Closed-form bounds for a 16-site piece of the square lattice in the Hubbard model

The sites, with one orbital each, lie on a square grid:

 1   2   3   4   5   6
         7       8   9
        10  11  12  13
        14  15  16

The 20 nearest-neighbour bonds are 1–2–3–4–5–6, 8–9, 10–11–12–13, 14–15–16, 3–7, 5–8, 6–9, 7–10, 8–12, 9–13, 10–14, 11–15 and 12–16. The Hamiltonian is H = −t Σ hᵢⱼ + U Σ nᵢ↑nᵢ↓, where hᵢⱼ = Σσ (c†ᵢσ cⱼσ + h.c.) hops along a bond. Here t = 1 and U = 6, so energies are in units of t.

We bracket E₀, the lowest energy of this finite lattice model with 16 electrons, from the bond graph and its spectrum. Working figures are rounded, while bounds come from interval arithmetic.

Bounds are rounded outwards (lower ones down, upper ones up), and working figures to the nearest. Gaps and percentages come from the printed bounds.

The graph is bipartite, with the nine sites 2, 4, 6, 7, 8, 11, 13, 14 and 16 on one sublattice and seven on the other, so by Lieb's theorem the ground state has spin 1. Its adjacency matrix A has two zero eigenvalues, and the others are ±x, where y = x² solves y⁷ − 20y⁶ + 148y⁵ − 510y⁴ + 851y³ − 674y² + 224y − 20 = 0. So x = 2.7758, 2.2361, 1.9914, 1.2604, 1, 0.7774 and 0.3693. Dropping the repulsion gives E₀ ≥ −2Σx ≥ −20.821.

At half filling the repulsion equals 3Σ(nᵢ − 1)². Give each site all of its repulsion and half of each hop. Its d neighbours act as one orbital with hopping √d/2, so that star's lowest energy is 1.5 − √(2.25 + d). With one of degree 1, seven of degree 2, seven of degree 3 and one of degree 4, E₀ ≥ −0.3028 − 7×0.5616 − 7×0.7913 − 1.0000 = −10.7731.

Langer and Mattis's bound splits H − 24 by spin, into two copies of Tσ + 1.5Σsᵢ(nᵢσ − ½), where Tσ is one spin's hopping and sᵢ = 2nᵢ,−σ − 1 = ±1 is conserved. With s the diagonal matrix of those signs, each is at least −½tr√(A² + 2.25 − 1.5(As + sA)). Changing sign on one sublattice reverses only the last term, so by concavity it can be dropped:
E₀ ≥ 24 − tr√(A² + 2.25) ≈ 24 − 2(3.1552 + 2.6926 + 2.4931 + 1.9592 + 1.8028 + 1.6895 + 1.5448) − 2×1.5 = −9.6744, and the certified bound is E₀ ≥ −9.675.

Counting closed walks avoids the eigenvalues. From tr A² = 40, Jensen's inequality gives E₀ ≥ 24 − 16√(5/2 + 2.25) ≥ −10.872. The graph has 20 bonds, 34 two-bond paths, 56 three-bond paths, 11 three-armed stars, four 4-cycles, 14 tailed 4-cycles and two 6-cycles, so tr A⁴ = 2×20 + 4×34 + 8×4 = 208 and tr A⁶ = 2×20 + 12×34 + 6×56 + 12×11 + 48×4 + 12×14 + 12×2 = 1300. The Gauss rule with these moments of y = x² has nodes at the roots of 18y² − 130y + 91, 0.7854 and 6.4368, with weights 11.1457 and 4.8543. It can only overestimate √(y + 2.25), whose fourth derivative is negative, so E₀ ≥ −9.726, which recovers 96% of the 1.197 that Jensen lost.

For upper bounds, let the two spins fill the negative levels of −A with opposite staggered potentials ±Δ. At Δ = 2.6, with ω = √(x² + Δ²), each eigenvalue ±x contributes −x²/ω to the hopping energy and Δ/ω to the total staggered moment.

x | eigenvalues | ω | x²/ω | Δ/ω
2.7758 | 2 | 3.803 | 2.026 | 0.684
2.2361 | 2 | 3.429 | 1.458 | 0.758
1.9914 | 2 | 3.275 | 1.211 | 0.794
1.2604 | 2 | 2.889 | 0.550 | 0.900
1.0000 | 2 | 2.786 | 0.359 | 0.933
0.7774 | 2 | 2.714 | 0.223 | 0.958
0.3693 | 2 | 2.626 | 0.052 | 0.990
0.0000 | 2 | 2.600 | 0.000 | 1.000

The hopping energy is −11.758, and the moment per site is m = 0.8771. Each site's double occupancy is (1 − mᵢ²)/4, and uneven moments only lower the total, so this spin-density wave's repulsion is at most 24(1 − m²) ≈ 5.537, and E₀ ≤ −6.220. A self-consistent unrestricted determinant reaches −6.242, with |n↑ − n↓| = 0.94 (1), 0.90 (4, 6, 7, 13, 14, 16), 0.89 (2), 0.86 (8, 9, 11, 15), 0.85 (5, 10), 0.84 (3) and 0.81 (12) on the sites in brackets.

A product of singlets puts the two-electron ground state on 1–2, 3–7, 5–8, 9–13, 10–14, 11–15 and 12–16 (3 − √13 = −0.60555 each), and leaves one electron on each of sites 4 and 6. The other 13 bonds average to zero, so E₀ ≤ −4.238.

With the unrestricted determinant, −9.675 ≤ E₀ ≤ −6.242, a gap of 55% of that state's binding energy from separate sites. Redoing the closed-form constructions at other U gives:

U | E₀ ≥ | ≤ spin-density wave | ≤ product of singlets | gap to the best of these
0.5 | −19.181 | −18.860 | −12.358 | 1.7%
1 | −17.745 | −16.931 | −10.930 | 4.8%
2 | −15.370 | −13.374 | −8.652 | 15%
4 | −11.969 | −8.676 | −5.798 | 38%
8 | −8.047 | −4.802 | −3.304 | 68%
16 | −4.657 | −2.474 | −1.723 | 88%